Closed-walk bounds for the Γ-matrix Kitaev model on the pendant-spin Shastry–Sutherland lattice, K = (1, 1, 1)

Eight-level systems, each with seven anticommuting Hermitian matrices Γ that square to 1, sit on the infinite Shastry–Sutherland lattice with one extra site hanging from every site. Its 2D cell has eight sites (A1 to A4, B1 to B4), and A2(−1,0) is A2 shifted by (−1,0) cells. Each cell's 14 bonds form three symmetry classes:
class 1, K₁ = 1: A1–A2, A1–A2(−1,0), A1–A4, A1–A4(0,1), A2–A3, A2–A3(0,1), A3–A4, A3–A4(1,0) (making a connected net)
class 2, K₂ = 1: A1–A3(−1,1), A2–A4 (making dimers)
class 3, K₃ = 1: A1–B4, A2–B3, A3–B1, A4–B2 (to the pendant sites, making dimers)
A site uses a different Γ for each of its bonds in H = Σ K ΓᵢΓⱼ. Bound the ground-state energy per site, e, without assuming a flux sector.

Bounds are rounded outwards (lower ones down, upper ones up). Gaps come from the printed bounds.

Kitaev's mapping turns H into free Majorana fermions with conserved bond signs uᵢⱼ = −uⱼᵢ = ±1. For the best signs, e = −⟨|ε|⟩/2, averaged over the eigenvalues ε of Mᵢⱼ = iKuᵢⱼ. Row sums show |ε| ≤ 6. The moments μₙ = ⟨εⁿ⟩ count closed walks, and odd loops cancel against their reverses. Let w₁, w₂, w₃, w₄, w₅ be the mean product of iu around these loops, from −1 (π flux) to 1:
w₁: A1–A2–A3–A4, two squares a cell
w₂: A1–A2–A3(0,1)–A4(0,1), two squares a cell
w₃: A1–A4–A2–A1(1,0)–A3(0,1)–A4(0,1), eight hexagons a cell
w₄: A1–A4–A3–A2–A3(0,1)–A4(0,1), eight hexagons a cell
w₅: A1–A4–A2–A3(0,1)–A2(0,1)–A4(0,1), four hexagons a cell
With ΣK² = 6 at A1 and 1 at B1,
  μ₂ = 7/2
  μ₄ = 67/2 + 2w₁ + 2w₂
  μ₆ = 398 + 57w₁ + 60w₂ + 12w₃ + 12w₄ + 6w₅
  μ₈ = 10355/2 + 1200w₁ + 1304w₂ + 448w₃ + 480w₄ + 224w₅ + 220v
where −1 ≤ v ≤ 1 averages the 102 further loops a cell that 8 steps can trace.

Cauchy–Schwarz gives e ≥ −√μ₂/2 ≥ −0.9355. An even polynomial that touches t = |ε| from above at 1 and 7/2 uses more:
  4655 + 6015t² − 480t⁴ + 16t⁶ − 10206t = (t − 1)²(2t − 7)²(95 + 36t + 4t²) ≥ 0.
Averaging gives 10206⟨|ε|⟩ ≤ 31991/2 − 48w₁ + 192w₃ + 192w₄ + 96w₅, which is at most 33047/2, at w₁ = −1, w₃ = 1, w₄ = 1 and w₅ = 1. So e ≥ −4721/5832 > −0.8095.

For a trial sector, take u = 1 along each bond as listed, but −1 on A1–A2(−1,0), A1–A4, A2–A3 and A3–A4(1,0), repeated in every cell. Then w₁ = −1, w₂ = −1, w₃ = 1, w₄ = 1 and w₅ = 1, and this sector has μ₄ = 59/2 and μ₆ = 311. Hölder's inequality gives e ≤ −√(μ₂³/μ₄)/2 ≤ −0.6027, and polynomials under |ε| of degree 8 and 60 give −0.6632 and −0.7372. An uncertified band sum is −0.7378.

Any even polynomial above |ε| on [0, 6] bounds e from below once every loop is given its worst flux. A linear program picks one of each degree, and Sturm's theorem checks it. The last two columns describe the uncertified optimum, and like the gap they use the loop relations.
degree | loop types | e ≥ | with loop relations | relative gap to −0.7372 | touches at t | w₁, w₂, w₃, w₄
2 | 0 | −0.9355 | −0.9355 | 27% | 1.9 | –
4 | 2 | −0.8960 | −0.8960 | 22% | 1.7, 6.0 | −1, −1
6 | 5 | −0.8074 | −0.8068 | 9.4% | 1.1, 3.4 | −0.76, −0.76, 1, 1
8 | 22 | −0.8010 | −0.7971 | 8.1% | 1.0, 3.2, 6.0 | −1, −1, 1, 1
10 | 132 | −0.7858 | −0.7649 | 3.8% | 0.8, 2.8, 3.9 | −0.52, −0.52, 0.52, 0.52
Loops of types 1 and 2 merge into one of type 4, whose sign is their product. That relation requires −w₁ + w₂ + w₄ ≤ 1. Without the relations, the optimum at degree 6 has w₁ = −1, w₂ = −0.32 and w₄ = 1, which makes the left side 1.68.

The best lower bound is the table's entry for degree 10 with loop relations, from a separate polynomial that isn't printed. So −0.7649 ≤ e ≤ −0.7372. The 0.0277 between the bounds is too wide for this energy argument to fix the sign of w₁, w₂ or w₃. Only w₁, w₂ and w₃ were tested in this way.